A sum of squares for a compass model in a field on a square

Each site has a spin ½ with Pauli matrices X, Y, Z, and a string is a product of these. Enclose the lowest eigenvalue E₀ of
  (a) H = X₁X₂ + Z₁Z₄ + Z₂Z₃ + X₃X₄ − Y₁ − Y₂ − Y₃ − Y₄
  (b) H = Z₁Z₂ + 2X₁X₄ + 2X₂X₃ + Z₃Z₄ − 2X₁ − X₂ − 2X₃ − X₄
  (c) H = −Z₁Z₂ − X₁X₄ − X₂X₃ − Z₃Z₄ − X₁ − X₂ − X₃ − X₄

Bounds are rounded outwards (lower ones down, upper ones up). Percentages come from the rounded numbers as printed.

(a) Giving each term its own lowest eigenvalue, E₀ ≥ −8. The aim is to write the energy as a constant plus squares A†A, whose means cannot be negative. H is unchanged by the site permutations (1 2)(3 4) and (1 3)(2 4). Average the ground state over the group that these generate, and write ≃ between operators that then have equal means. Then H ≃ 2X₁X₂ + 2Z₁Z₄ − 4Y₁. In A†A, two strings with real coefficients leave a cross term only if they commute, and a relative factor i reverses that. Take
  A₁ = 5 + 2X₁X₂ + 2Z₂Z₃ − 4Y₂
    A₁² = 49 + 20X₁X₂ + 20Z₂Z₃ − 40Y₂ ≃ 49 + 20X₁X₂ + 20Z₁Z₄ − 40Y₁
Let W = A₁², and compare it with the energy term by term:
operator | coefficient in W | in 10H
X₁X₂ | 20 | 20
Z₁Z₄ | 20 | 20
Y₁ | −40 | −40
1 | 49 | 0
So 10H ≃ W − 49. As ⟨W⟩ ≥ 0, E₀ ≥ −49/10 = −4.9.

For an upper bound, start from the state with Y₁ = Y₂ = Y₃ = Y₄ = 1. With c = cos θ and s = sin θ, U = exp(iθG/2) has U†PU = cP + i·sPG if P anticommutes with G. Apply U in turn for
  G = Z₂X₃, c₁ = 15/17, s₁ = 8/17
  G = X₁Z₄, c₂ = 15/17, s₂ = 8/17
  G = Z₃X₄, c₃ = 12/13, s₃ = −5/13
  G = X₁Z₂, c₄ = 12/13, s₄ = −5/13
Only products of the fixed strings have nonzero means in the starting state, so ⟨X₁X₂⟩ = c₁s₄ = −75/221, ⟨Z₁Z₄⟩ = −s₂c₃c₄ − s₁s₃s₄ = −8/17, ⟨Z₂Z₃⟩ = −s₁ = −8/17, ⟨X₃X₄⟩ = c₁s₃ = −75/221, ⟨Y₁⟩ = c₂c₄ = 180/221, ⟨Y₂⟩ = c₁c₄ = 180/221, ⟨Y₃⟩ = c₁c₃ = 180/221, ⟨Y₄⟩ = c₂c₃ = 180/221. This gives ⟨H⟩ = −75/221 − 8/17 − 8/17 − 75/221 − 180/221 − 180/221 − 180/221 − 180/221 = −1078/221 ≤ −4.8778.

Hence −4.9 ≤ E₀ ≤ −4.8778, a gap of 0.46% of the trial energy's depth below the spectrum's mean (at 0). Numerically (uncertified) E₀ ≈ −4.8990, so the upper bound has 95% of the slack.

(b) Term by term, E₀ ≥ −12. H is unchanged by the site permutation (1 3)(2 4). Average the ground state over the group that this generates, and write ≃ between operators that then have equal means. Then H ≃ 2Z₁Z₂ + 4X₁X₄ − 4X₁ − 2X₂. Take
  A₁ = 2 − 2X₂ − 4X₃ + iY₃Z₄
    A₁†A₁ = 25 − 8X₂ − 16X₃ + 16X₂X₃ + 8Z₃Z₄ ≃ 25 − 8X₂ − 16X₁ + 16X₁X₄ + 8Z₁Z₂
Let W = A₁†A₁:
operator | in W | in 4H
Z₁Z₂ | 8 | 8
X₁X₄ | 16 | 16
X₁ | −16 | −16
X₂ | −8 | −8
1 | 25 | 0
So 4H ≃ W − 25. Thus E₀ ≥ −25/4 = −6.25.

For an upper bound, start from the state with X₁ = X₃ = 1, X₂ = X₄ = −1. Apply U in turn for
  G = Y₁Z₂, c₁ = 40/41, s₁ = −9/41
  G = Y₃Z₄, c₂ = 40/41, s₂ = −9/41
Then ⟨Z₁Z₂⟩ = s₁ = −9/41, ⟨X₁X₄⟩ = ⟨X₂X₃⟩ = −c₁c₂ = −1600/1681, ⟨Z₃Z₄⟩ = s₂ = −9/41, ⟨X₁⟩ = c₁ = 40/41, ⟨X₂⟩ = −c₁ = −40/41, ⟨X₃⟩ = c₂ = 40/41, ⟨X₄⟩ = −c₂ = −40/41. This gives ⟨H⟩ = −9/41 + 2·(−1600/1681) + 2·(−1600/1681) − 9/41 − 2·(40/41) + 40/41 − 2·(40/41) + 40/41 ≤ −6.1975.

Hence −6.25 ≤ E₀ ≤ −6.1975, a gap of 0.85% of the trial energy's depth below the spectrum's mean (at 0). Numerically E₀ ≈ −6.2056, so the lower bound has 85% of the slack.

(c) Term by term, E₀ ≥ −8. H is unchanged by the site permutations (1 2)(3 4) and (1 3)(2 4). Average the ground state over the group that these generate, and write ≃ between operators that then have equal means. Then H ≃ −2Z₁Z₂ − 2X₁X₄ − 4X₁. Take
  A₁ = 12 − 3X₁X₄ − Z₃Z₄ − 8X₁ − 3iY₁Z₂
    A₁†A₁ = 227 − 72X₁X₄ − 24Z₃Z₄ − 192X₁ + 48X₄ − 18Z₁Z₂X₄ + 16X₁Z₃Z₄ − 48Z₁Z₂ ≃ 227 − 72X₁X₄ − 72Z₁Z₂ − 144X₁ − 2Z₁Z₂X₃
Let W = A₁†A₁:
operator | in W | in 36H
Z₁Z₂ | −72 | −72
X₁X₄ | −72 | −72
X₁ | −144 | −144
Z₁Z₂X₃ | −2 | 0
1 | 227 | 0
So 36H ≃ W − 227 + 2Z₁Z₂X₃. As ⟨W⟩ ≥ 0 and no string's mean exceeds 1 in size, E₀ ≥ (−227 − 2)/36 = −229/36 ≥ −6.3612.

For an upper bound, take these blocks side by side (unnormalized, with Z = 1 on ↑):
  4|↑↑⟩ + 3|↑↓⟩ + 3|↓↑⟩ + 4|↓↓⟩ on sites 1 and 2, with ⟨X₁⟩ = ⟨X₂⟩ = 24/25, ⟨Z₁Z₂⟩ = 7/25
  4|↑↑⟩ + 3|↑↓⟩ + 3|↓↑⟩ + 4|↓↓⟩ on sites 3 and 4, with ⟨X₃⟩ = ⟨X₄⟩ = 24/25, ⟨Z₃Z₄⟩ = 7/25
A term's mean is the product of its parts' means in the blocks. This gives ⟨H⟩ = −7/25 − (24/25)·(24/25) − (24/25)·(24/25) − 7/25 − 24/25 − 24/25 − 24/25 − 24/25 = −6.2432.

Hence −6.3612 ≤ E₀ ≤ −6.2432, a gap of 1.9% of the trial energy's depth below the spectrum's mean (at 0). Numerically E₀ ≈ −6.2498, so the lower bound has 94% of the slack.